Order of two Bloch levels at Γ in a base-centred orthorhombic lattice with space group Cmce

A particle in the infinite continuum has H = −∇² + V, with

V = C₁ − 0.4 C₂ + 1.5 C₃
C₁ = cos x cos y cos z
C₂ = cos 2x
C₃ = cos x sin y sin 2z

The coordinates are the phases bᵢ·r of the conventional cell's reciprocal basis, so ∇² = ∂x² + 1.5∂y² + 0.5∂z², with energies in units of ħ²b₁²/2m. Reciprocal vectors G = (h, j, l) have integer entries with h + j even, and |G|² = h² + 1.5j² + 0.5l².

At Bloch vector k = (0, 0, 0), sector A is even under (x, y, z) → (−x, y, z) and (x + π, y, −z + π), and odd under (x + π, −y, z + π). Sector B is even under (−x, y, z), and odd under (x + π, y, −z + π) and (x + π, −y, z + π). Bound their lowest levels, E_A and E_B, and Δ = E_B − E_A.

Bounds are rounded outwards (lower ones down, upper ones up), and each term in a sum's upper bound is rounded up. Percentages, and bounds on Δ for this V, come from the printed numbers.

Term by term V ≥ −(1×1 + 0.4×1 + 1.5×1) = −2.9, and subdividing the cell proves V ≥ v = −2.07.

Sector A has symmetrized waves of kinetic energy 0.5, 3, 4.5, …, of which five are needed.

function | kinetic energy t | mean square
f₁ = sin z | 0.5 | 1/2
f₂ = cos x sin y cos z | 3 | 1/8
f₃ = cos 2x sin z | 4.5 | 1/4
f₄ = cos x cos y sin 2z | 4.5 | 1/8
f₅ = cos x sin y cos 3z | 7 | 1/8

C₁f₁ = (1/2) f₄
C₂f₁ = f₃
C₃f₁ = (1/2) f₂ − (1/2) f₅
Vf₁ = 0.75 f₂ − 0.4 f₃ + 0.5 f₄ − 0.75 f₅

So f₁ has energy θ = 0.5, and squared couplings (after normalization) w₂ = 0.75²/4 = 0.140625, w₃ = 0.4²/2 = 0.08, w₄ = 0.5²/4 = 0.0625 and w₅ = 0.75²/4 = 0.140625. Orthogonal to f₁, H ≥ t + v ≥ 3 − 2.07 = 0.93. By the Schur complement, any E below 0.93 with Σ w/(t + v − E) ≤ θ − E is a lower bound. At E = 0.2 the sum is 0.140625/0.73 + 0.1425/2.23 + 0.140625/4.73 ≤ 0.193 + 0.064 + 0.030 = 0.287, and θ − E = 0.3, so E_A ≥ 0.2. Temple's inequality, with variance Σw = 0.42375 and the second level at least 0.93, gives 0.5 − 0.42375/0.43 ≥ −0.49. V averages −0.2 in f₂, so f₁ + u f₂ has energy (0.5 + 0.375 u + 0.7 u²)/(1 + 0.25 u²), and u = −0.32 gives E_A ≤ 0.45.

Sector B starts at t = 0.5, 2.5, 3, …, of which six are needed.

function | t | mean square
g₁ = cos z | 0.5 | 1/2
g₂ = cos x cos y | 2.5 | 1/4
g₃ = cos x sin y sin z | 3 | 1/8
g₄ = cos 2x cos z | 4.5 | 1/4
g₅ = cos x cos y cos 2z | 4.5 | 1/8
g₆ = cos x sin y sin 3z | 7 | 1/8

C₁g₁ = (1/2) g₂ + (1/2) g₅
C₂g₁ = g₄
C₃g₁ = (1/2) g₃ + (1/2) g₆
Vg₁ = 0.5 g₂ + 0.75 g₃ − 0.4 g₄ + 0.5 g₅ + 0.75 g₆

Here θ = 0.5, and w₂ = 0.5²/2 = 0.125, w₃ = 0.75²/4 = 0.140625, w₄ = 0.4²/2 = 0.08, w₅ = 0.5²/4 = 0.0625 and w₆ = 0.75²/4 = 0.140625. E must stay below 2.5 − 2.07 = 0.43. At E = −0.02 the sum is 0.125/0.45 + 0.140625/0.95 + 0.1425/2.45 + 0.140625/4.95 ≤ 0.278 + 0.149 + 0.059 + 0.029 = 0.515, and θ − E = 0.52, so E_B ≥ −0.02. Temple fails, as 0.43 ≤ θ. V averages −0.2 in g₂, so g₁ + u g₂ has energy (0.5 + 0.5 u + 1.15 u²)/(1 + 0.5 u²), and u = −0.27 gives E_B ≤ 0.44.

So far −0.47 ≤ Δ ≤ 0.24, which leaves the order open. Now let P project on a sector's n functions of least kinetic energy, listed above or not. Ritz's upper bound ignores the rest. Schur's lower bound keeps the couplings to them, but lowers V to −2.07 among them. Aronszajn's lowers W = V + 2.07 ≥ 0 to WP(PWP)⁻¹PW, and also bounds the second level, which Temple's inequality needs.

sector | n | Ritz (upper) | Schur | Aronszajn | Temple | (upper − best lower)/splitting | time
A | 1 | 0.50 | 0.21 | 0.23 | −0.16 | 399% | 4 ms
A | 5 | 0.397 | 0.359 | 0.361 | 0.319 | 53% | 5 ms
A | 11 | 0.3708 | 0.3695 | 0.3695 | 0.3656 | 1.9% | 6 ms
A | 26 | 0.369743 | 0.369684 | 0.369685 | 0.369323 | 0.086% | 6 ms
A | 58 | 0.36969041 | 0.36969026 | 0.36969026 | 0.36968858 | 0.00022% | 10 ms
B | 1 | 0.50 | −0.02 | 0.04 | −4.21 | 679% | 4 ms
B | 3 | 0.38 | 0.25 | 0.26 | 0.18 | 177% | 4 ms
B | 7 | 0.329 | 0.292 | 0.294 | 0.237 | 52% | 5 ms
B | 16 | 0.30245 | 0.30189 | 0.30190 | 0.29904 | 0.81% | 5 ms
B | 37 | 0.3019623 | 0.3019602 | 0.3019602 | 0.3019387 | 0.0031% | 8 ms
B | 82 | 0.30196040 | 0.30196039 | 0.30196039 | 0.30196032 | 1.5×10⁻⁵% | 18 ms

Hence −0.06773002 ≤ Δ ≤ −0.06772986, and B is lower. Among all the levels at this k (uncertified), E_A is band 3 and E_B is band 2.

First-order perturbation theory gives Δ = 0, missing the splitting. Second order gives 0.5 − 0.140625/2.5 − 0.1425/4 − 0.140625/6.5 ≈ 0.3865 for A, which is provably too high, by about 25% of |Δ|. For B it gives 0.5 − 0.125/2 − 0.140625/2.5 − 0.1425/4 − 0.140625/6.5 ≈ 0.3240, which is provably too high, by about 33% of |Δ|.

With λV in place of V, the two unrounded second-order sums predict Δ ≈ −0.0625 λ².

λ | predicted | certified Δ
−1 | −0.0625 | [−0.0481, −0.0480]
0.25 | −0.00391 | [−0.00409, −0.00408]
0.5 | −0.0156 | [−0.0169, −0.0168]
1 | −0.0625 | [−0.0678, −0.0677]
2 | −0.250 | [−0.219, −0.218]
4 | −1.00 | [−0.358, −0.357]